Anticommutation bounds for the Kitaev model in a field on a trivalent cage of 3 triangles, 2 quadrilaterals, 3 hexagons and 1 heptagon

With Pauli matrices X, Y, Z on 14 sites, H is the sum of
−2XᵢXⱼ on i–j = 1–5, 2–3, 4–9, 6–7, 8–10, 11–12, 13–14
−YᵢYⱼ on i–j = 1–2, 3–4, 5–6, 7–14, 8–9, 10–11, 12–13
−ZᵢZⱼ on i–j = 1–3, 2–11, 4–5, 6–13, 7–8, 9–10, 12–14
−2Zᵢ on every site
Bound its lowest eigenvalue E₀.

Bounds, including those on the stars' eigenvalues, are rounded outwards (lower ones down, upper ones up). Percentages come from the printed bounds.

The 35 terms alone give E₀ ≥ −21×2 − 14×1 = −56. If strings P anticommute in pairs, (Σ cP)² = Σ c². Split H into such groups, and add up their minima:
  −2X₁X₅ − Y₁Y₂ − 2Z₁ ≥ −3
  −2X₂X₃ − Y₃Y₄ − 2Z₃ ≥ −3
  −2X₄X₉ − Y₈Y₉ − 2Z₉ ≥ −3
  −2X₆X₇ − Y₅Y₆ − 2Z₆ ≥ −3
  −2X₈X₁₀ − Y₁₀Y₁₁ − 2Z₁₀ ≥ −3
  −2X₁₁X₁₂ − Y₁₂Y₁₃ − 2Z₁₂ ≥ −3
  −2X₁₃X₁₄ − Y₇Y₁₄ − 2Z₁₄ ≥ −3
  the 14 terms left, one by one, ≥ −21
So E₀ ≥ −7×3 − 7×1 − 7×2 ≥ −42.000.

Halving some terms between two groups does better:
  −X₁X₅ − 0.5Y₁Y₂ − 2Z₁ ≥ −√5.25
  −X₁X₅ − 0.5Y₅Y₆ − 2Z₅ ≥ −√5.25
  −X₂X₃ − 0.5Y₁Y₂ − 2Z₂ ≥ −√5.25
  −X₂X₃ − 0.5Y₃Y₄ − 2Z₃ ≥ −√5.25
  −X₄X₉ − 0.5Y₃Y₄ − 2Z₄ ≥ −√5.25
  −X₄X₉ − 0.5Y₈Y₉ − 2Z₉ ≥ −√5.25
  −X₆X₇ − 0.5Y₅Y₆ − 2Z₆ ≥ −√5.25
  −X₆X₇ − 0.5Y₇Y₁₄ − 2Z₇ ≥ −√5.25
  −X₈X₁₀ − 0.5Y₈Y₉ − 2Z₈ ≥ −√5.25
  −X₈X₁₀ − 0.5Y₁₀Y₁₁ − 2Z₁₀ ≥ −√5.25
  −X₁₁X₁₂ − 0.5Y₁₀Y₁₁ − 2Z₁₁ ≥ −√5.25
  −X₁₁X₁₂ − 0.5Y₁₂Y₁₃ − 2Z₁₂ ≥ −√5.25
  −X₁₃X₁₄ − 0.5Y₇Y₁₄ − 2Z₁₄ ≥ −√5.25
  −X₁₃X₁₄ − 0.5Y₁₂Y₁₃ − 2Z₁₃ ≥ −√5.25
  the 7 terms left, one by one, ≥ −7
So E₀ ≥ −14×√5.25 − 7×1 ≥ −39.079.

Or split H into stars, each with the field on a site and half of each of its bonds. Their lowest eigenvalues are at least −2.739 for {1…14}, so E₀ ≥ −38.346.

From above, take a stabilizer state with Z₁ = Z₂ = Z₃ = Z₄ = Z₅ = Z₆ = Z₇ = Z₈ = Z₉ = Z₁₀ = Z₁₁ = Z₁₂ = Z₁₃ = Z₁₄ = +1. Then Z₁Z₃ = Z₁·Z₃ = +1, Z₂Z₁₁ = Z₂·Z₁₁ = +1, Z₄Z₅ = Z₄·Z₅ = +1, Z₆Z₁₃ = Z₆·Z₁₃ = +1, Z₇Z₈ = Z₇·Z₈ = +1, Z₉Z₁₀ = Z₉·Z₁₀ = +1 and Z₁₂Z₁₄ = Z₁₂·Z₁₄ = +1. The other 14 terms average 0, as each anticommutes with one of these (X₁X₅ with Z₁, X₂X₃ with Z₂, X₄X₉ with Z₄, X₆X₇ with Z₆, X₈X₁₀ with Z₈, X₁₁X₁₂ with Z₁₁, X₁₃X₁₄ with Z₁₃, Y₁Y₂ with Z₁, …). So E₀ ≤ −14×2 − 7×1 = −35.

A Lanczos vector on 16,384 states certifies E₀ ≤ −37.82578. Relative to that upper bound, the groups are 3.3% off, the stars 1.4% and the stabilizer state 7.5%. A moment bound minimizes ⟨H⟩ requiring only ⟨O†O⟩ ≥ 0, for O in the span of 1 and:
  the 42 single Paulis (287 moments after symmetry): E₀ ≥ −39.174, 3.6% off
  the 35 terms, knowing only which anticommute (Lovász): E₀ ≥ −38.341, 1.4% off
  the terms, with their true products (539 moments, 0.1 s): E₀ ≥ −37.925, 0.26% off

Uncertified means of each type of term:
term | Lovász | last relaxation | a ground state
XX | 0.365 | 0.326 | 0.316
YY | 0.183 | 0.163 | 0.151
ZZ | 0.913 | 0.886 | 0.877
Z | 0.913 | 0.929 | 0.936